Free energy of the Ising ferromagnet on the face-centred cubic lattice

The infinite face-centred cubic lattice has a site at each integer (x,y,z). Bonds join sites that differ by (1,0,0), (0,1,0), (0,0,1), (1,−1,0), (1,0,−1) or (0,1,−1). Each site has a spin + or −, and δᵢⱼ is 1 for equal spins and 0 otherwise. The Boltzmann weight has a factor (8/7)^δᵢⱼ for each bond. Up to a shift of the energy's zero, that is H = −ΣJσᵢσⱼ with βJ = 0.067. Z sums these weights on a box of N sites with free boundaries. Bound p = lim (ln Z)/N, which is −βf per site.

Bounds are rounded outwards (lower ones down, upper ones up). Gaps and percentages come from the printed numbers, unless stated otherwise.

The best product state found is uniform. By Gibbs–Bogoliubov, p is at least any state's entropy plus its mean log weight, here ln 2 + 3 ln(8/7), so p ≥ 1.0937.

Order the sites by z, then y, then x, and write the weight as a product of one factor W per site, which depends on that site and on a few earlier ones, its shield. Summing over the last site turns its W into a number R(shield), and so on backwards, so each site multiplies Z by between min R and max R. Moving a positive factor from some sites in one W to their translates in another leaves p unchanged, and can make R more even. Site 0 is the origin, and its shield is the first k of 1, 2, … = (−1,0,0), (1,−1,0), (0,−1,0), (0,1,−1), (1,0,−1), (0,0,−1), (1,1,−1), (2,−1,0), (0,2,−1), (−1,2,−1), (−1,1,−1), (2,0,−1), (1,2,−1), (2,1,−1). Shield states are listed up to reversing all spins.

With nothing moved, only the sites that interact with site 0 matter.
W = (8/7)^(δ₀₁ + δ₀₂ + δ₀₃ + δ₀₄ + δ₀₅ + δ₀₆), so R(++++++) = 2.228 + 1 = 3.228, R(+++++−) = R(++++−+) = R(+++−++) = R(++−+++) = R(+−++++) = R(+−−−−−) = 1.950 + 1.143 = 3.093, R(+++−−−) = R(++−+−−) = R(++−−+−) = R(++−−−+) = R(+−++−−) = R(+−+−+−) = R(+−+−−+) = R(+−−++−) = R(+−−+−+) = R(+−−−++) = 2×1.4927 ≈ 2.985, and otherwise R = 3.012.
Hence, rounding outwards, 2.985 ≤ e^p ≤ 3.229, and 1.093 ≤ p ≤ 1.173.

At k = 6, move factors from 2,3 to 0,1; 2,5 to 0,4; 3,6 to 0,4; 4,5 to 0,2 and 4,6 to 0,3.
W = (8/7)^(δ₀₁ + δ₀₂ + δ₀₃ + δ₀₄ + δ₀₅ + δ₀₆) · (46/45)^(δ₀₁ + δ₀₂ + δ₀₃ + 2δ₀₄ − δ₂₃ − δ₂₅ − δ₃₆ − δ₄₅ − δ₄₆). The 32 sums run from R(+++−−−) = 1.493 + 1.460 = 2.953 to R(++++−−) = 1.8627 + 1.2777 ≈ 3.140.
Hence, rounding outwards, 2.952 ≤ e^p ≤ 3.141, and 1.082 ≤ p ≤ 1.145.

Next, arbitrary moved factors are optimized for each side separately, the lower one by a local search. The upper bound is then the Markov entropy decomposition, which replaces the entropy per site by that of a site given its shield. Gaps are relative to Δ = p − 1.0937, the gain over uniformly random states, which is 0.0175 at the midpoint of the best bounds.
k | shield states | p ≥ | p ≤ | gap/Δ | time
6 | 32 | 1.093 | 1.136 | 246% | 0.09 s
7 | 64 | 1.093 | 1.130 | 211% | 0.07 s
8 | 128 | 1.093 | 1.130 | 211% | 0.1 s
9 | 256 | 1.097 | 1.125 | 160% | 0.2 s
10 | 512 | 1.099 | 1.124 | 143% | 0.3 s
11 | 1,024 | 1.103 | 1.120 | 97% | 0.5 s
12 | 2,048 | 1.1072 | 1.1148 | 43% | 0.7 s
13 | 4,096 | 1.1073 | 1.1147 | 42% | 2 s
14 | 8,192 | 1.1078 | 1.1145 | 38% | 4 s

Adding (2,0,−1) at k = 12 divides the gap by 2.2, while adding (2,−1,0) at k = 8 doesn't change it to the digits shown. The table's lower bounds first beat the product state's at k = 9. The Bethe approximation, 1.1071, lies 4.0% of Δ below the best lower bound. At k = 10, the upper bound is 1.173 with nothing moved, no better with one-site factors, 1.125 with pairs, no better with triples and 1.124 with four-site factors, as with all factors. Leaving one site that doesn't interact with site 0 out of the k = 10 shield raises the unrounded upper bound by these shares of Δ: (1,1,−1) 34%, (2,−1,0) 0.60%, (0,2,−1) 34%, (−1,2,−1) 4.9%.

The local distribution that attains the k = 14 upper bound has, uncertified, ⟨δᵢⱼ⟩ = 0.567, against 0.500 in the product state. With the weight (8/7)^(δᵢⱼ) changed to w^(δᵢⱼ), w = 80/77 gives p ≤ 0.8091 and w = 44/35 gives p ≤ 1.4800. As p is convex in ln w, with slope 6⟨δᵢⱼ⟩, chords to p ≥ 1.1078 prove 0.52 ≤ ⟨δᵢⱼ⟩ ≤ 0.66, averaged over bonds.